Weighted clusters for a compass–Heisenberg-type model on the bilayer square lattice, K = (1, 1), J = 0.3

Spins 1/2 with Pauli matrices σ = (X, Y, Z) sit on the infinite bilayer square lattice. Its 2D cell has two sites (A1, A2), and A1(1,0) is A1 shifted by (1,0) cells. Each cell's five bonds form two symmetry classes:
class 1, K₁ = 1: x-bonds A1–A1(1,0), A1–A1(0,1); y-bonds A2–A2(1,0), A2–A2(0,1) (in a layer, making separate nets)
class 2, K₂ = 1: z-bond A1–A2 (rungs, making dimers)
H = Σ K σᵞᵢσᵞⱼ + J Σ σᵢ·σⱼ counts each bond once, with J = 0.3. Here γ is the bond's own axis. Bound the ground-state energy per site, e.

Bounds are rounded outwards (lower ones down, upper ones up). Unless stated otherwise, gaps and percentages come from the printed numbers.

Let k₁, k₂ be the means of ⟨σᵞσᵞ⟩ over each class and c₁, c₂ those of ⟨σ·σ⟩ over each class. Then e = 2k₁ + 0.5 k₂ + 0.6 c₁ + 0.15 c₂. A symmetry that permutes the bonds' axes permutes X, Y and Z with them, by a rotation that includes time reversal if the permutation is odd. One bond is diagonal in Bell states, with levels −1.9, −0.7, 1.3, 1.3. Term by term, e ≥ −(5/2) × 1.9 = −4.7500.

Any state bounds e from above. These repeat a unit along the given cell vectors, perhaps with commuting or disjoint gates on top, so that interval arithmetic can evaluate them on the infinite lattice.
optimized unit | repeated by | e ≤
four unentangled spins | (1,1) (1,−1) | −2.6111
four spins with 10 commuting gates exp(−iθSᶻSᶻ), one a bond, in local axes | (1,1) (1,−1) | −2.7004
one 16-site cluster | (2,2) (2,−2) | −2.6852
one 16-site cluster joined by four 4-site gates | (2,2) (2,−2) | −2.7029

For Anderson's cluster bound, spread one cell's total couplings, 4 for k₁, 1 for k₂, 1.2 for c₁ and 0.3 for c₂, over the matching terms in a cluster, to make an operator W. Averaged over its symmetry copies, ⟨W⟩ = 2e in the ground state, so e ≥ λ/2 for its lowest eigenvalue λ. The weights can be tuned, and other terms added with weights that cancel over equivalent places, since neither changes that average. These are six of 43 clusters tried with tuned weights, each the best trade-off of bound and simplicity in its size range, except V, picked as a weaker contrast:
I, A1 with four of its five neighbours: A1, A1(−1,0), A1(0,1), A1(0,−1), A2
II, A1 with its five neighbours and one further site: A1, A1(−1,0), A1(1,0), A1(0,1), A1(0,−1), A2, A2(−1,0)
III, A1 with its five neighbours and three further sites: A1, A1(−1,0), A1(1,0), A1(0,1), A1(0,−1), A2, A2(−1,0), A1(−1,1), A1(−1,−1)
IV, a class-1 bond with its eight neighbours: A1, A1(1,0), A2, A2(1,0), A1(−1,0), A1(2,0), A1(0,1), A1(0,−1), A1(1,1), A1(1,−1)
V, a class-2 bond with its eight neighbours: A1, A2, A1(1,0), A1(−1,0), A1(0,1), A1(0,−1), A2(1,0), A2(−1,0), A2(0,1), A2(0,−1)
VI, A1 with its five neighbours and eight further sites: A1, A2, A1(1,0), A1(−1,0), A1(0,1), A1(0,−1), A1(1,1), A1(1,−1), A1(−1,1), A1(−1,−1), A2(1,0), A2(−1,0), A2(0,1), A2(0,−1)

The table has certified lower bounds on e, with the number of free weights in brackets. The gap is from a row's best bound to the best trial state's energy, relative to that energy's magnitude, 2.7029.
cluster | sites | bonds by class | equal weights | tuned weights | added pair terms | added four-site terms | gap | seconds
I | 5 | 3+1 | −2.9915 | −2.9915 (2) | −2.8406 (9) | −2.8406 (15) | 5.1% | 0.1
II | 7 | 5+2 | −3.0226 | −2.7884 (8) | −2.7586 (35) | −2.7530 (188) | 1.9% | 2
III | 9 | 9+2 | −2.9603 | −2.7493 (12) | −2.7156 (58) | not run | 0.47% | 7
IV | 10 | 10+2 | −2.9447 | −2.7347 (8) | −2.7126 (35) | not run | 0.36% | 4
V | 10 | 8+5 | −2.7775 | −2.7517 (2) | −2.7515 (4) | −2.7515 (7) | 1.8% | 1
VI | 14 | 16+5 | −2.7773 | −2.7272 (6) | −2.7084 (38) | not run | 0.20% | 63
On VI, tuned weights close 67% of the gap from −2.7773 and added pair terms 25%. The 9 sites of III beat the 10 of V by 0.0359.

Number the sites of IV from 1 to 10. Each row's terms share its weight evenly.
for | terms | equal weight | mean in a ground state of that W | tuned weight
k₁ | 1–2 | 0.4 | −0.865 | 2.2
k₁ | 1–5, 2–6 | 0.8 | −0.932 | −0.17
k₁ | 1–7, 1–8, 2–9, 2–10 | 1.6 | −0.897 | 2.3
k₁ | 3–4 | 0.4 | −0.802 | 0.9
k₁ | 7–9, 8–10 | 0.8 | −0.987 | −1.23
k₂ | 1–3, 2–4 | 1 | −0.299 | 1
c₁ | 1–2 | 0.12 | −1.106 | 0.16
c₁ | 1–5, 2–6 | 0.24 | −1.264 | 0.41
c₁ | 1–7, 1–8, 2–9, 2–10 | 0.48 | −1.122 | 0.51
c₁ | 3–4 | 0.12 | −2.560 | −0.02
c₁ | 7–9, 8–10 | 0.24 | −1.516 | 0.14
c₂ | 1–3, 2–4 | 0.3 | −1.023 | 0.3
Equal weights let c₁ be −2.560 on 3–4 but −1.106 on the equivalent 1–2. Tuning gives these two terms the weights −0.020 and 0.16, and both means become −1.187 in a mixture of the tuned W's lowest states. With these rounded weights, interval Cholesky factorization proves W ≥ −5.4700, so e ≥ −2.7350. The table's −2.7347 comes from a separate certificate, with the weights tuned to seven decimals.

That optimum still tells apart operators that the lattice makes equivalent. Added terms equalize the sets (a), (b) and (c) in turn, each the best of up to four tried, using eight of the 27 further free weights.
set | added terms | mean just before its turn | weight
(a) | X₁X₄, X₂X₃ | 0.198 | 0.256
(a) | Y₁Y₄, Y₂Y₃ | 0.077 | −0.416
(a) | X₃X₅, X₄X₆ | 0.193 | 0.027
(a) | Y₃Y₅, Y₄Y₆ | 0.142 | 0.025
(a) | X₃X₇, X₃X₈, X₄X₉, X₄X₁₀ | 0.194 | 0.049
(a) | Y₃Y₇, Y₃Y₈, Y₄Y₉, Y₄Y₁₀ | 0.152 | 0.059
(b) | Z₁Z₄, Z₂Z₃ | 0.046 | −0.185
(b) | Z₃Z₅, Z₄Z₆ | 0.119 | 0.059
(b) | Z₃Z₇, Z₃Z₈, Z₄Z₉, Z₄Z₁₀ | 0.118 | 0.126
(c) | X₁X₉, X₁X₁₀, X₂X₇, X₂X₈ | 0.928 | −0.926
(c) | X₅X₇, X₅X₈, X₆X₉, X₆X₁₀ | 0.941 | 0.926
The twelve earlier weights are now 2.591, 0.837, 1.403, 0.04, −0.871, 1, 0.151, 0.32, 0.661, −0.018, 0.086, 0.3. With this rounding, W ≥ −5.4304, so e ≥ −2.7152, a gain of 0.0198. With unrounded weights, the three steps bring 66%, 22% and 12% of the gain. The table's −2.7126 comes from a separate certificate, with all 35 free weights tuned to seven decimals.

The best lower bound is the table's entry for VI with added pair terms, whose certificate isn't printed. So −2.7084 ≤ e ≤ −2.7029, which is 0.0918 to 0.0973 below the unentangled state's −2.6111. Diagonalizing 16 sites with periods (2,2) (2,−2) gives an uncertified −2.7075.
uncertified mean | optimum of cluster VI | best trial state | difference × coefficient in e
k₁ | −0.9491 | −0.9563 | −0.0144
k₂ | −0.1433 | −0.1336 | 0.0049
c₁ | −1.1390 | −1.1209 | 0.0109
c₂ | −0.3675 | −0.3406 | 0.0040
The last column adds up to 0.0054, which differs from cluster VI's gap of 0.0055 owing to rounding.

Retuning cluster IV, without added terms, at other values of J gives these bounds, beside its uncertified means:
J | e ≥ | k₁ | k₂ | c₁ | c₂
−0.3 | −1.5972 | −0.80 | −0.27 | −0.29 | 0.17
−0.1 | −1.8423 | −0.97 | −0.14 | −0.87 | −0.02
0.1 | −2.2464 | −0.98 | −0.14 | −1.06 | −0.24
0.5 | −3.2899 | −0.86 | −0.21 | −1.27 | −0.75
0.7 | −3.8948 | −0.79 | −0.25 | −1.32 | −0.95
1.1 | −5.1905 | −0.69 | −0.30 | −1.36 | −1.20
Used as a trial state at another J, the original ground state has energy e + (2c₁ + 0.5 c₂)(J − 0.3), which can't be below that row's bound. Since e ≤ −2.7029, J = 0.5 gives 2c₁ + 0.5 c₂ ≥ (−3.2899 + 2.7029)/0.2 ≥ −2.935 and J = 0.1 gives 2c₁ + 0.5 c₂ ≤ (−2.2464 + 2.7029)/(−0.2) ≤ −2.282.